Diffusion coefficient of an exclusion process with longer or concerted jumps

Each site of an infinite chain is empty (0) or holds a particle (1). Strings of adjacent sites change at these rates:
0100 ⇌ 0010: 4 both ways
0101 ⇌ 0011: 1 both ways
1100 ⇌ 1010: 1 both ways
1101 ⇌ 1011: 2 both ways
1110 ⇌ 0111: 1 both ways
In equilibrium the sites are independent, and 0, 1 have probabilities 1/2, 1/2. Particles are conserved, so there is no gap: if nothing else is conserved, hydrodynamics predicts that a wave of small wave number k relaxes at the rate Dk². Bound the Green–Kubo coefficient D.

Bounds are rounded outwards (lower ones down, upper ones up). Percentages come from the printed bounds, and the one after “at least” is rounded down.

The density is 1/2, and the particle number's variance per site is χ = 1/4. By the Varadhan–Spohn formula, Dχ is the infimum of ΣPc(d + δG)². The sum is over the forward moves, of probability P, rate c and particle displacement d, and δG is the change in any weighted count G of local patterns. G = 0 gives Dχ ≤ (1/16)(4) + (1/16) + (1/16) + (1/16)(2) + (1/16)(9) = 17/16, so D ≤ 17/4.

Upper bounds. Let N count a pattern, with * for any site. Scaling one count optimally removes b²/A, where b = ΣPc·d·δG and A = ΣPc·δG². For G = N(1*11) − N(11*1), the flux Pc splits by (d, δG) as (1, −1): 9/128, (1, 0): 33/128, (1, 1): 19/128, (1, 2): 3/128, (3, −2): 1/1024, (3, −1): 3/256, (3, 0): 19/512, (3, 1): 3/256, (3, 2): 1/1024. The distinct gains from a pattern of up to 4 sites that contains no 0, alone or less its mirror image:
G | b | A | D ≤
N(1*11) | 1/16 | 29/128 | 4.182
N(1*11) − N(11*1) | 1/8 | 11/32 | 4.069

Lower bounds. Take other reversible rates a, of either sign, on the same moves, such that forward minus backward rates in a window equal h(window less its last site) − h(window less its first). Then ΣPa·δG = 0 for every G, and Cauchy–Schwarz gives Dχ ≥ (ΣPad)²/Σ(Pa²/c).
With each rule padded to 4 sites, take a = 4 for 0100→0010, 3 for 0101→0011, 3 for 1100→1010, 2 for 1101→1011, 6 for 1110→0111. Then h = 4[*1*] − [*11] + [1*1] − [11*] + 6[111], where brackets test a pattern. So Dχ ≥ (15/8)²/(15/4), and D ≥ 15/4.
With each rule padded to 6 sites, take a = 7 for 001000→000100, 6 for 001001→000101, 6 for 101000→100100, 5 for 101001→100101, 3 for 001010→000110, 4 for 001011→000111, 2 for 101010→100110, 3 for 101011→100111, 3 for 011000→010100, 2 for 011001→010101, 4 for 111000→110100, 3 for 111001→110101, 1 for 011010→010110, 3 for 011011→010111, 3 for 111010→110110, 5 for 111011→110111, 8 for 011100→001110, 7 for 011101→001111, 7 for 111100→101110, 6 for 111101→101111. Then h = 7[**1**] − [**1*1] − 4[**11*] + 2[**111] + [*1**1] + 3[*1*1*] − 2[*1*11] − 4[*11**] + 10[*111*] − [*1111] + [1**1*] − [1*1**] + [1*111] − 2[11*1*] − [11*11] + 2[111**] + [111*1] − [1111*]. So Dχ ≥ (9/4)²/(665/128), and D ≥ 3.897.

Optimizing over all patterns, or all such rates, within a window:
sites | independent choices of a | D ≥ | D ≤ | seconds
2 | – | – | 4.250 | 0.01
3 | – | – | 4.250 | <0.01
4 | 3 | 3.750 | 4.069 | 0.01
5 | – | – | 4.049 | 0.02
6 | 6 | 3.905 | 4.038 | 0.1
7 | – | – | 4.034 | 0.3
8 | 16 | 3.996 | 4.033 | 2
10 | 54 | 4.016 | – | 1

So 4.016 ≤ D ≤ 4.033, a width of 0.42% of the upper bound. The uncorrelated estimate G = 0 is too high by at least 5.3%. With the same rates at other densities (a on 8 sites, G on 7):
density | bound from G = 0 | D ≥ | D ≤
1/10 | 3.530 | 3.492 | 3.498
1/4 | 3.313 | 3.154 | 3.177
3/4 | 6.813 | 6.689 | 6.710
9/10 | 9.130 | 9.104 | 9.109